The saturation field of the Hubbard model of poly(1,3-cyclobutadienylene m-phenylene)

An infinite chain of C10H6 units is modelled by one π orbital on each of the sites A, B, C, D, E, F, G, L, M, O (carbon). Each cell's bonds, with the far end's cell offset in brackets, are of five types:
  α: A–B, A–D, B–C, C–D, with t = 2.4
  β: E–F, F–G, with t = 2.4
  γ: E–O, G–L, with t = 2.4
  δ: L–M, M–O, with t = 2.4
  ζ: C–E, G–A(1), with t = 2.2
Coordination numbers are 3 for A, C, E and G, and 2 for B, D, F, L, M and O.

  H = −Σ_bonds t T_ij + Σ_sites (U/2) q_i²,

with T_ij = Σ_σ (c†_iσ c_jσ + h.c.) and q_i = n_i − 1. Here U = 5. Energies are in eV. There is n = 1 electron per site. A field adds −ω times the total Sᶻ. What is the least ω = ω_c at which the state with all spins up is a ground state?

Bounds are rounded outwards (lower ones down, upper ones up), and Lanczos's values of Δ up. Percentages come from the printed bounds.

A lower bound on ω_c. The polarized state cannot hop, and is an eigenstate of H with energy 0 per site. If one flipped spin changes H by Δ, a dilute gas of them wins for ω < −Δ. Apply 3 S⁻_A − 2 S⁻_B + 3 S⁻_C − 2 S⁻_D − 2 S⁻_E + S⁻_F − 2 S⁻_G + S⁻_L + S⁻_O, summed over the cells R with phase exp(ikR) at k = 0. Lanczos's recursion from this state has the diagonal elements 0, 5, ≈4.9491, ≈5.0746, ≈4.6740 and squared couplings 51844/925, ≈48.335, ≈26.517, ≈38.675. Numbers marked ≈ are rounded from exact fractions, which the later steps use. Two vectors give Δ = 2.5 − √(6.25 + 51844/925) ≤ −5.3928, and further ones −7.0209, −7.3618 and −7.4976.
A larger basis has every configuration, up to translation, that H reaches in a few steps from a flip within one site. With 132 of them, the lowest Δ is about −7.507 at k = 0, −7.501 at π/6, −7.485 at π/3, −7.461 at π/2, −7.432 at 2π/3, −7.408 at 5π/6 and −7.398 at π. At k = 0 the proved bounds are:
steps | configurations | ω_c is at least
1 | 34 | 5.4426
2 | 66 | 7.0774
3 | 100 | 7.3959
4 | 132 | 7.5069
6 | 196 | 7.5690
9 | 298 | 7.5808
12 | 396 | 7.5818
The flip can also fall apart. A hole at k = 0 changes H by at most −3.3839, and a distant down electron at k = 0 by at most −3.3839, so ω_c ≥ 6.7678, which is no better.

An upper bound. Spread the terms of one cell of H − ωSᶻ over equivalent places in a cluster operator h, or in several (I, II, …). The whole is then a positive sum of symmetric copies of these, so if all spins up is lowest in each, it is an exact ground state. The table has the least ω for which this was proved, with each type of term's total shared equally and with the shares optimized. In equal sharing, each of several clusters counts once for every symmetric copy that it has per cell. The equivalent sites are A ~ C, B ~ D, E ~ G and L ~ O. Sites are named by position, so B1 is site B of cell 1.
row | sites | bonds | equal weights | optimized | excess over 7.5818 | seconds
(a) | E0 F0 O0; B0 C0 E0; L0 M0 O0 | 1β 1γ; 1α 1ζ; 2δ | 13.874 | 8.890 | 17% | 0.5
(b) | E0 M0 O0; B0 C0 E0; E0 F0 G0 | 1γ 1δ; 1α 1ζ; 2β | 10.410 | 8.803 | 16% | 0.5
(c) | E0 F0 M0 O0; B0 C0 D0 E0 | 1β 1γ 1δ; 2α 1ζ | 9.573 | 8.570 | 13% | 0.3
(d) | C0 E0 F0 O0; A0 B0 C0 D0; E0 L0 M0 O0 | 1β 1γ 1ζ; 4α; 1γ 2δ | 11.275 | 8.440 | 11% | 0.8
(e) | C0 E0 F0 M0 O0; A0 B0 C0 D0 E0 | 1β 1γ 1δ 1ζ; 4α 1ζ | 10.419 | 8.184 | 7.9% | 0.8
(f) | B0 C0 E0 F0 M0 O0 | 1α 1β 1γ 1δ 1ζ | 8.487 | 8.487 | 12% | 0.5
(g) | B0 C0 E0 F0 L0 M0 O0 | 1α 1β 1γ 2δ 1ζ | 8.816 | 8.464 | 12% | 4
(h) | B0 C0 D0 E0 F0 M0 O0 | 2α 1β 1γ 1δ 1ζ | 8.148 | 8.148 | 7.5% | 2

Row (a), with sites numbered from 1 as listed, has bonds β 12, γ 13 in I, α 12, ζ 23 in II and δ 12 23 in III. At ω = 8.89, take
  h on I = −4.8 T_12 − 4.8 T_13 + 1.491 q_1² + 2.5 q_2² + 5.093 q_3² − 11.564 Sᶻ_1 − 8.89 Sᶻ_2 − 10.242 Sᶻ_3.
  h on II = −9.6 T_12 − 4.4 T_23 + 5 q_2² + 5 q_1² + 3.509 q_3² − 17.78 Sᶻ_2 − 17.78 Sᶻ_1 − 6.216 Sᶻ_3.
  h on III = −4.8(T_12 + T_23)/2 − 0.093(q_1² + q_3²)/2 + 2.5 q_2² − 7.538(Sᶻ_1 + Sᶻ_3)/2 − 8.89 Sᶻ_2.
All spins up has −15.348, −20.888 and −8.214. With Sᶻ lower by ½, 1, 3/2, … the lowest levels exceed that by about 0.95, 0.0006, 6.60, 9.47, 21.03, 30.70 on I; 1.98, 0.0007, 6.16, 8.15, 27.60, 41.78 on II; 0.14, 0.0003, 1.87, 3.79, 11.10, 16.43 on III. So ω_c ≤ 8.89.

Row (b) has bonds γ 13, δ 23 in I, α 12, ζ 23 in II and β 12 23 in III. At ω = 8.81, take
  h on I = −4.8 T_13 − 4.8 T_23 − 0.578 q_1² + 5 q_3² + 2.5 q_2² − 5.563 Sᶻ_1 − 17.62 Sᶻ_3 − 8.81 Sᶻ_2.
  h on II = −9.6 T_12 − 4.4 T_23 + 5 q_2² + 5 q_1² + 3.938 q_3² − 17.62 Sᶻ_2 − 17.62 Sᶻ_1 − 6.29 Sᶻ_3.
  h on III = −4.8(T_12 + T_23)/2 + 1.64(q_1² + q_3²)/2 + 2.5 q_2² − 5.767(Sᶻ_1 + Sᶻ_3)/2 − 8.81 Sᶻ_2.
All spins up has −15.9965, −20.765 and −7.2885. The levels exceed that by about 0.003, 0.007, 4.39, 7.36, 21.93, 31.99 on I; 2.08, 0.01, 6.32, 8.07, 27.45, 41.53 on II; 0.47, 0.003, 1.74, 2.55, 9.86, 14.58 on III. So ω_c ≤ 8.81. The table's 8.803 has a separate certificate, not shown, with less rounded coefficients.

Row (c) has bonds β 12, γ 14, δ 34 in I and α 12 23, ζ 24 in II. At ω = 8.57, take
  h on I = −4.8 T_12 − 4.8 T_14 − 4.8 T_34 + 1.794 q_1² + 2.5 q_2² + 5 q_4² + 2.5 q_3² − 11.34 Sᶻ_1 − 8.57 Sᶻ_2 − 17.14 Sᶻ_4 − 8.57 Sᶻ_3.
  h on II = −9.6(T_12 + T_23)/2 − 4.4 T_24 + 5 q_2² + 5(q_1² + q_3²)/2 + 3.206 q_4² − 17.14 Sᶻ_2 − 17.14(Sᶻ_1 + Sᶻ_3)/2 − 5.8 Sᶻ_4.
All spins up has −22.81 and −20.04. The levels exceed that by about 0.91, 0.001, 3.88, 5.20, 13.63, 20.29, 34.60, 45.62 on I; 1.25, 0.001, 4.62, 6.40, 11.77, 14.18, 29.50, 40.08 on II. So ω_c ≤ 8.57.

Row (e) has bonds β 23, γ 25, δ 45, ζ 12 in I and α 12 14 23 34, ζ 35 in II. At ω = 8.19, take
  h on I = −4.8 T_23 − 4.8 T_25 − 4.8 T_45 − 1.087 T_12 − 0.467 q_1² + 3.459 q_2² + 2.5 q_3² + 5 q_5² + 2.5 q_4² − 1.584 Sᶻ_1 − 12.163 Sᶻ_2 − 8.19 Sᶻ_3 − 16.38 Sᶻ_5 − 8.19 Sᶻ_4.
  h on II = −1.383(T_12 + T_14)/2 − 8.217(T_23 + T_34)/2 − 3.313 T_35 − 0.439 q_1² + 5.906 q_3² + 5(q_2² + q_4²)/2 + 1.541 q_5² − 1.508 Sᶻ_1 − 13.288 Sᶻ_3 − 16.38(Sᶻ_2 + Sᶻ_4)/2 − 4.217 Sᶻ_5.
All spins up has −23.2535 and −17.6965. The levels exceed that by about 0.003, 0.007, 0.81, 2.18, 5.45, 6.95, 15.54, 21.91, 36.11, 46.51 on I; 0.002, 0.006, 0.54, 1.62, 5.21, 7.39, 12.64, 14.95, 27.58, 35.39 on II. So ω_c ≤ 8.19. The table's 8.184 has a separate certificate.

Result: 7.5818 ≤ ω_c ≤ 8.148 eV. So no larger complex can lie more than 0.5662 per flip below the best of the trial states. The upper bound comes from row (h), by a separate certificate that is not shown.